TM gap above band 8 of a centred rectangular photonic crystal of round rods, with plane group c2mm

Light in the plane of an infinite crystal obeys −∇²E = (2πν)² εE, for the field perpendicular to the plane, where ν is 1 over the vacuum wavelength. The cell is spanned by perpendicular vectors of lengths 1 and 0.8, with the extra translation (1/2, 1/2). With centres in fractional coordinates, ε = 9 in discs of radius 0.05 centred at (0, 1/4) and (0, 3/4); ε = 9 in discs of radius 0.08 centred at (0.15, 1/2) and (0.35, 0); and ε = 1 elsewhere. Bound max ν₈(k) and min ν₉(k) over the Brillouin zone.

Bounds, including that on |k|, are rounded outwards (lower ones down, upper ones up). So are the percentages that bound gap/midgap, which come from the printed bounds on ν.

Wave vectors are listed in the reciprocal basis, so exp(2πi G·r) is periodic for integers G = (h, j) with h + j even, and |G|² = h² + 1.5625j². The discs fill f = 4×π×0.05²/0.8 ≈ 0.03927 and 4×π×0.08²/0.8 ≈ 0.1005 of the cell. So ε has mean 2.118 and Fourier coefficients 8 × Σ f F S, where F = 2J₁(x)/x at x = 2π|G| × radius, and S is the mean of exp(−2πi G·r) over the centres. These are the first few, with each entry calculated from unrounded values:

G | G² | x | F | S | coefficient
(1, 1) | 2.5625 | 0.50, 0.80 | 0.969, 0.921 | 0, −0.588 | −0.435
(2, 0) | 4 | 0.63, 1.01 | 0.951, 0.879 | 1, −0.309 | 0.080
(0, 2) | 6.25 | 0.79, 1.26 | 0.925, 0.815 | −1, 1 | 0.365
(2, 2) | 10.25 | 1.01, 1.61 | 0.879, 0.709 | −1, −0.309 | −0.452
(3, 1) | 10.5625 | 1.02, 1.63 | 0.875, 0.702 | 0, 0.951 | 0.537
(1, 3) | 15.0625 | 1.22, 1.95 | 0.825, 0.594 | 0, −0.588 | −0.281
(4, 0) | 16 | 1.26, 2.01 | 0.815, 0.573 | 1, −0.809 | −0.117

Write [g] for a function's matrix in the kept plane waves. Ritz's method, with [ε], gives upper bounds. By Cauchy–Schwarz, multiplication by a positive g is at least the operator that is [1/g]⁻¹ on those waves and 0 on the rest. Apply that to g = c − ε, with a constant c > 9. The omitted waves then decouple and see ε = c. So replacing [ε] by c − [1/g]⁻¹ gives lower bounds, so long as each omitted wave has |k + G|² ≥ cν².

Symmetry and time reversal leave 1/4 of the zone, a quadrilateral with corners Γ = (0, 0), (1, 0), (1, 9/50) and (0, 41/50). There |k| ≤ 1.025, so c = (least omitted |G| − 1.025)²/1.86², rounded down, serves up to ν = 1.86. Where a coarse search puts the edges:

waves | next G² | c | ν₈ at about (0, 0.615) | ν₉ at (1, 0) | time
17 | 15.0625 | 2.35 | ≤ 1.889, no lower bound | ≤ 1.850, no lower bound | 4 ms
41 | 36 | 7.15 | ≤ 1.692, no lower bound | ≤ 1.690, no lower bound | 7 ms
131 | 104 | 24.3 | [1.544, 1.577] | [1.626, 1.642] | 36 ms
349 | 281 | 71.5 | [1.5672, 1.5726] | [1.6364, 1.6389] | 0.3 s

With 349 waves, the symmetry points and corners have:

k | vacuum ν² | ν₈ | ν₉
Γ | 0, 41/16 (×4), 4 (×2), 25/4 (×2) | [1.561, 1.567] | [1.734, 1.738]
(1/2, 1/2) | 0.64 (×2), 2.64 (×2), 3.77 (×2), 5.77 (×2), 6.64 (×2) | [1.512, 1.518] | [1.724, 1.729]
(1, 0) | 1 (×2), 25/16 (×2), 89/16 (×4), 29/4 (×4) | [1.546, 1.553] | [1.636, 1.639]
(1, 9/50) | 1.05 (×3), 2.18, 5.05 (×2), 6.18 (×4) | [1.556, 1.563] | [1.639, 1.642]

The quadratic form is convex in k. So on a triangle, the top Ritz value in the centre's eight lowest states is greatest at a corner, and bounds ν₈ from above. Five triangles give ν₈ ≤ 1.6415:

corners | its ν there
Γ, (1/2, 9/100), (1/2, 1/2) | 1.6033, 1.5701, 1.5911
Γ, (1/2, 1/2), (0, 41/100) | 1.6174, 1.5957, 1.5753
Γ, (1, 0), (1, 9/50) | 1.6415, 1.5789, 1.5912
(0, 41/100), (1/2, 1/2), (0, 41/50) | 1.6018, 1.5388, 1.6072
(1/2, 9/100), (1, 9/50), (1/2, 1/2) | 1.5853, 1.5956, 1.5338

For ν₉, take the lower-bound form, replace it by its tangent in k at the centre, and add a large penalty, of rank eight, on its own eight lowest states there. The least eigenvalue is then at most ν₉², and concave in k, so it's least at a corner. Five triangles give ν₉ ≥ 1.5662:

corners | its ν there
Γ, (1/2, 9/100), (1/2, 1/2) | 1.6845, 1.7346, 1.6655
Γ, (1/2, 1/2), (0, 41/100) | 1.6961, 1.6526, 1.6785
Γ, (1, 0), (1, 9/50) | 1.6029, 1.5662, 1.5727
(0, 41/100), (1/2, 1/2), (0, 41/50) | 1.6578, 1.6994, 1.5880
(1/2, 9/100), (1, 9/50), (1/2, 1/2) | 1.7242, 1.5786, 1.7029

Now bisect the worst cell repeatedly, each half keeping its parent's bound if that is better.

triangles | max ν₈ ≤ | min ν₉ ≥ | gap/midgap ≥ | time
2 + 2 | 1.6927 | 1.4597 | not proved | 0.2 s
5 + 5 | 1.6415 | 1.5662 | not proved | 0.6 s
20 + 20 | 1.5830 | 1.6261 | 2.6% | 2.6 s
80 + 80 | 1.5727 | 1.6363 | 3.9% | 10 s

So 1.5727 < ν < 1.6363 has no TM mode. Conversely ν₈ ≥ 1.5672 at about (0, 0.615) and ν₉ ≤ 1.6389 at (1, 0), which encloses both edges and limits the ratio to 4.5%. Before rounding, the cutoff's uncertainty in those two levels makes up nearly all of the enclosures' combined width. The Ritz states of ν₈ at (0, 41/64) and ν₉ at (1, 0) hold 83% and 37% of their electric energy where ε = 9.

With 143 waves and other sizes:

radius | max ν₈ | min ν₉
0.035, 0.065 | [1.786, 1.856] | [1.770, 1.834]
0.045, 0.075 | [1.601, 1.656] | [1.650, 1.674]
0.055, 0.085 | [1.453, 1.506] | [1.589, 1.612]
0.065, 0.095 | [1.350, 1.387] | [1.517, 1.545]